Chiral 6-state clock chain, with J₁, J₂ and D₁

An infinite chain has angles φ that are multiples of 60°. The energy is the sum over i of w = J₁·2cos(φᵢ − φᵢ₋₁) + J₂·2cos(φᵢ − φᵢ₋₂) + D₁·2cos(φᵢ − φᵢ₋₁ − 60°). Bound the least energy per site, E₀, over all sequences, for (J₁, J₂, D₁) = (3, 4, −3), (4, 1, 1) and (6, −1, −5).

Only the turns φᵢ − φᵢ₋₁ matter. Write each as a digit, in units of 60°. A sequence is a walk v → v′ on 6 states, the last symbol, and w(x) is the cost of appending x. For any function u, u(v′) − u(v) telescopes, so E₀ ≥ min [w + u(v′) − u(v)] over all steps. Any cycle's mean cost is an upper bound, and the best u reaches the minimum mean cycle.

For (3, 4, −3), no step is cheaper than appending 2 to 1, so E₀ ≥ −3 − 8 − 3 = −14. Let fₖ(v) = min [w + fₖ₋₁(v′)], with f₀ = 0, be the least cost of k steps from v.

v | w(0) | w(1) | w(2) | w(3) | w(4) | w(5) | f₁ | f₂ | f₃ | f₄
0 | 11 | 1 | −10 | −11 | −1 | 10 | −11 | −21 | −35 | −46
1 | 7 | −7 | −14 | −7 | 7 | 14 | −14 | −25 | −39 | −50
2 | −1 | −11 | −10 | 1 | 11 | 10 | −11 | −25 | −36 | −50
3 | −5 | −7 | −2 | 5 | 7 | 2 | −7 | −21 | −32 | −46
4 | −1 | 1 | 2 | 1 | −1 | −2 | −2 | −13 | −24 | −38
5 | 7 | 5 | −2 | −7 | −5 | 2 | −7 | −14 | −28 | −39

Cutting the walk into free pieces of k steps gives E₀ ≥ min fₖ/k = −14, −25/2, −13, −25/2. Karp's algorithm finds the cycle (12), which gives E₀ ≤ −25/2, leaving gaps of 6.4%, 0, 2.1%, 0. Gaps are relative to the full range of the energy per site, from the minimum to the maximum mean cycle, 47/2. Take u = min [fₖ + (25/2)k] over k = 0 to 4. Then no excess Δ = w + u(v′) − u(v) + 25/2 is negative:

v | u | Δ(0) | Δ(1) | Δ(2) | Δ(3) | Δ(4) | Δ(5)
0 | 0 | 47/2 | 12 | 5/2 | 3/2 | 23/2 | 45/2
1 | −3/2 | 21 | 11/2 | 0 | 7 | 21 | 28
2 | 0 | 23/2 | 0 | 5/2 | 27/2 | 47/2 | 45/2
3 | 0 | 15/2 | 4 | 21/2 | 35/2 | 39/2 | 29/2
4 | 0 | 23/2 | 12 | 29/2 | 27/2 | 23/2 | 21/2
5 | 0 | 39/2 | 16 | 21/2 | 11/2 | 15/2 | 29/2

Δ vanishes along 2 → 1 → 2, which repeats (12), so E₀ = (3D₁ − 4J₂)/2 = −25/2. No other cycle ties. A cheapest fault, …(12) 2 (12)…, pays 5/2 on 2 → 2. Now vary J₂ alone. As E₀ is concave, certificates at the crossings and limits (not shown) prove the whole table.

a ground state | E₀ | range
(3) | 2J₂ − 3 | J₂ ≤ −3/2
(23) | (2J₂ − 9)/2 | −3/2 ≤ J₂ ≤ −3/4
(2) | −6 − J₂ | −3/4 ≤ J₂ ≤ 3/2
(12) | (−9 − 4J₂)/2 | J₂ ≥ 3/2

For (4, 1, 1), no step is cheaper than appending 3 to 0, so E₀ ≥ −8 − 2 − 1 = −11.

v | w(0) | w(1) | w(2) | w(3) | w(4) | w(5) | f₁ | f₂ | f₃ | f₄
0 | 11 | 7 | −4 | −11 | −7 | 4 | −11 | −18 | −25 | −32
1 | 10 | 5 | −5 | −10 | −5 | 5 | −10 | −17 | −24 | −31
2 | 8 | 4 | −4 | −8 | −4 | 4 | −8 | −15 | −22 | −29
3 | 7 | 5 | −2 | −7 | −5 | 2 | −7 | −14 | −21 | −28
4 | 8 | 7 | −1 | −8 | −7 | 1 | −8 | −15 | −22 | −29
5 | 10 | 8 | −2 | −10 | −8 | 2 | −10 | −17 | −24 | −31

So E₀ ≥ min fₖ/k = −11, −9, −25/3, −8. Karp's algorithm finds the cycle (3), which gives E₀ ≤ −7, leaving gaps of 22%, 11%, 7.4%, 5.6%. Gaps are relative to the full range, 18. Take u = min [fₖ + 7k] over k = 0 to 4. Then no excess Δ = w + u(v′) − u(v) + 7 is negative:

v | u | Δ(0) | Δ(1) | Δ(2) | Δ(3) | Δ(4) | Δ(5)
0 | −4 | 18 | 15 | 6 | 0 | 3 | 12
1 | −3 | 16 | 12 | 4 | 0 | 4 | 12
2 | −1 | 12 | 9 | 3 | 0 | 3 | 9
3 | 0 | 10 | 9 | 4 | 0 | 1 | 6
4 | −1 | 12 | 12 | 6 | 0 | 0 | 6
5 | −3 | 16 | 15 | 7 | 0 | 1 | 9

Δ vanishes along 3 → 3, which repeats (3), so E₀ = 2J₂ − 2J₁ − D₁ = −7. The only other such cycle, (4), shares no state with it, so there is no residual entropy. Now vary D₁ alone.

a ground state | E₀ | range
(1) | 3 + 2D₁ | D₁ ≤ −10
(12) | (3D₁ − 4)/2 | −10 ≤ D₁ ≤ −6
(2) | D₁ − 5 | −6 ≤ D₁ ≤ −1/2
(3) | −6 − D₁ | −1/2 ≤ D₁ ≤ 1
(4) | −5 − 2D₁ | D₁ ≥ 1

For (6, −1, −5), no step is cheaper than appending 2 to 4, so E₀ ≥ −6 − 2 − 5 = −13.

v | w(0) | w(1) | w(2) | w(3) | w(4) | w(5) | f₁ | f₂ | f₃ | f₄
0 | 5 | −5 | −10 | −5 | 5 | 10 | −10 | −20 | −30 | −40
1 | 6 | −3 | −9 | −6 | 3 | 9 | −9 | −19 | −29 | −39
2 | 8 | −2 | −10 | −8 | 2 | 10 | −10 | −20 | −30 | −40
3 | 9 | −3 | −12 | −9 | 3 | 12 | −12 | −22 | −32 | −42
4 | 8 | −5 | −13 | −8 | 5 | 13 | −13 | −23 | −33 | −43
5 | 6 | −6 | −12 | −6 | 6 | 12 | −12 | −22 | −32 | −42

So E₀ ≥ min fₖ/k = −13, −23/2, −11, −43/4. Karp's algorithm finds the cycle (2), which gives E₀ ≤ −10, leaving gaps of 14%, 6.8%, 4.5%, 3.4%. Gaps are relative to the full range, 22. Take u = min [fₖ + 10k] over k = 0 to 4. Then no excess Δ = w + u(v′) − u(v) + 10 is negative:

v | u | Δ(0) | Δ(1) | Δ(2) | Δ(3) | Δ(4) | Δ(5)
0 | 0 | 15 | 5 | 0 | 3 | 12 | 18
1 | 0 | 16 | 7 | 1 | 2 | 10 | 17
2 | 0 | 18 | 8 | 0 | 0 | 9 | 18
3 | −2 | 21 | 9 | 0 | 1 | 12 | 22
4 | −3 | 21 | 8 | 0 | 3 | 15 | 24
5 | −2 | 18 | 6 | 0 | 4 | 15 | 22

Δ vanishes along 2 → 2, which repeats (2), so E₀ = D₁ − J₁ − J₂ = −10. Other cycles, such as (23), have no excess either. In all, 3 steps on 2 states lie on such cycles. The largest eigenvalue of their adjacency matrix is the root 1.6180 of x² − x − 1, whose logarithm, 0.481, is the residual entropy per site. Now vary D₁ alone.

a ground state | E₀ | range
(1) | 7 + 2D₁ | D₁ ≤ −12
(2) | D₁ − 5 | −12 ≤ D₁ ≤ −5
(23) | −10 | −5 ≤ D₁ ≤ −4
(3) | −14 − D₁ | −4 ≤ D₁ ≤ 8
(34) | (−20 − 3D₁)/2 | 8 ≤ D₁ ≤ 10
(4) | −5 − 2D₁ | D₁ ≥ 10